Two protons and two neutrons in the 0g9/2 shell with a Gaussian force: bounds on the lowest I = 12, T = 0 level

Two protons and two neutrons occupy one j = 9/2 orbit, a finite basis of 20 states, as in the simplest model of ⁸⁴Mo on a ⁸⁰Zr core. In MeV,
H = −2 n₀ − 1.93 n₁ − 1.8 n₂ − 1.65 n₃ − 1.5 n₄ − 1.38 n₅ − 1.31 n₆ − 1.3 n₇ − 1.41 n₈ − 1.76 n₉,
where n_J counts the pairs of angular momentum J = 0, …, 9 (isospin 1 for even J, 0 for odd). The pair energies come, scaled and rounded, from an attraction ∝ exp(−r²/μ²) that is the same in all partial waves, with μ = 2 in units of the oscillator length. Bound E, the lowest of the three levels with total spin I = 12 and isospin T = 0.

Bounds are rounded outwards (lower ones down, upper ones up), and the certificate's collected terms down. Gaps and percentages come from the printed numbers.

⟨H⟩ depends only on the mean n_J ≥ 0, so minimizing it under any conditions that every state obeys bounds E from below. There are 4·3/2 = 6 pairs, so E ≥ 6·(−2) = −12. Written as a sum over pairs, T² fixes Y = n₀ + n₂ + n₄ + n₆ + n₈ at T(T + 1)/2 + 3·4·2/8 = 3. Likewise I² fixes X = 2 n₁ + 6 n₂ + 12 n₃ + 20 n₄ + 30 n₅ + 42 n₆ + 56 n₇ + 72 n₈ + 90 n₉ at I(I + 1) + 4·2·j(j + 1) = 156 + 198 = 354. These sum rules give −10.60, at n₀ = 11/6, n₈ = 7/6 and n₉ = 3.

The square of the rank-k multipole operator (k = 2, …, 9) can't be negative. Recoupled into pairs, it is G_k = 4 + 2 Σ R_k(J) n_J ≥ 0, with R_k(J) = −10(−1)^J{9/2 9/2 J; 9/2 9/2 k} (a 6j symbol). The isovector one (k ≥ 1) is G′_k = 12 + 2 (Σ_(J even) − 3 Σ_(J odd)) R_k(J) n_J ≥ 0. The SO(5) quasi-spin Casimir gives n₀ = [(4 − v)(22 − v)/4 + t(t + 1)]/10 at seniority v and reduced isospin t. State counting allows (v, t) = (4, 0), so n₀ = 0.

Of these 18 inequalities the minimum violates two. Each step imposes the violated one that raises the bound most.
1. Imposing n₀ ≤ 0 gives E ≥ −10.29, at n₂ = 2, n₈ = 1 and n₉ = 3. In its place, G′₁ (which was −5.3) would give −10.39.
2. G′₁ = 12 − (198 n₀ − 570 n₁ + 174 n₂ − 450 n₃ + 118 n₄ − 234 n₅ + 30 n₆ + 78 n₇ − 90 n₈ + 486 n₉)/99 is −16/3 there. Imposing G′₁ ≥ 0 gives E ≥ −10.16, at n₁ = 3/8, n₂ = 3/2, n₈ = 3/2 and n₉ = 21/8.
Now all 18 hold. For a certificate, subtract the conditions with rounded multipliers, collect terms, and give all 6 pairs the lowest coefficient:
H ≥ H − 0.165 (−n₀) − 0.0246 G′₁ − 0.295 (Y − 3) − 0.00491 (X − 354)
≥ 2.327 − 2.081 n₀ − 2.082 n₁ − 2.082 n₂ − 1.821 n₃ − 1.864 n₄ − 1.586 n₅ − 1.804 n₆ − 1.556 n₇ − 2.081 n₈ − 2.082 n₉
≥ 2.327 − 6·2.082 ≥ −10.17. The unrounded certificate, which isn't printed, proves the stronger −10.16.
Leaving out one group at a time, the linear program falls to −10.39 without seniority and to −10.29 without the G′_k, and can spare the even-rank G_k or the odd-rank G_k.

Trial states in this sector bound E from above. The best I = 12, T = 0 vector in 14 determinants (9 ms), with n_J ≈ 0, 0, 0, 0.50, 0.71, 0.15, 0.98, 0.52, 1.30, 1.83, gives E ≤ −9.12. (A state of greatest G₂ does as well, to two decimals.) The best vector's excess of 1.05 MeV over −10.17 comes from the certificate's terms (multiplier times value in the unrounded state), led by 0.526·0.525 for n₇ (26%), 0.278·0.981 for n₆ (26%), 0.218·0.715 for n₄ (15%), 0.261·0.498 for n₃ (12%) and 0.0246·5.24 for G′₁ (12%). The other 9% is rounding and smaller terms.

For O of the form a†a†a† (T1) or a†a†a (T2), the three-body terms of O†O + OO† ≥ 0 cancel, which leaves 49 matrix conditions on the n_J, of size ≤ 10. Step 2 violates five, above all T2 at rank 7/2 and isospin 3/2. That one implies 25 n₀ + 63 n₁ + 23 n₂ + 72 n₃ + 22 n₄ + 65 n₅ + 27 n₆ + 46 n₇ + 49 n₈ − 66 n₉ ≥ 0, where step 2 has −42, and this cut alone gives −10.07. With all 49, a minimum (uncertified) has n_J ≈ 0, 0.54, 1.19, 0.00, 0.00, 0.00, 0.00, 0.18, 1.81, 2.28.
conditions | E ≥ | gap | time
sum rules | −10.60 | 211% | <1 ms
linear program | −10.16 | 149% | 2 ms
+ T1 | −10.16 | 149% | 20 ms
+ T2 | −9.98 | 123% | 70 ms
Gaps to the upper bound are shares of the 0.7 MeV spread of the pair energies. So −9.98 ≤ E ≤ −9.12 MeV, with the lower bound from the T2 row, whose own certificate isn't printed.

Nearby spins have these numbers of levels, two lower bounds and upper bound.
I | levels | linear program | + T1, T2 | E ≤
8 | 7 | −10.77 | −10.65 | −10.02
9 | 3 | −10.49 | −10.29 | −9.68
10 | 5 | −10.39 | −10.22 | −9.46
11 | 2 | −10.28 | −10.12 | −9.09
12 | 3 | −10.16 | −9.98 | −9.12
13 | 1 | −10.04 | −9.84 | −8.70
14 | 2 | −9.90 | −9.68 | −9.03
16 | 1 | −9.59 | −9.30 | −9.29
A further trial vector, of unrestricted spin, puts the lowest T = 0 level at or below −10.96. Run on all 15 possible spins, listed or not, the linear program leaves I = 0, 2 or 4 for it, the least bound among the rest being −10.92 at I = 6. Adding T1 and T2 leaves I = 0 or 2, the least bound among the rest being −10.92 at I = 6, where only the linear program was run.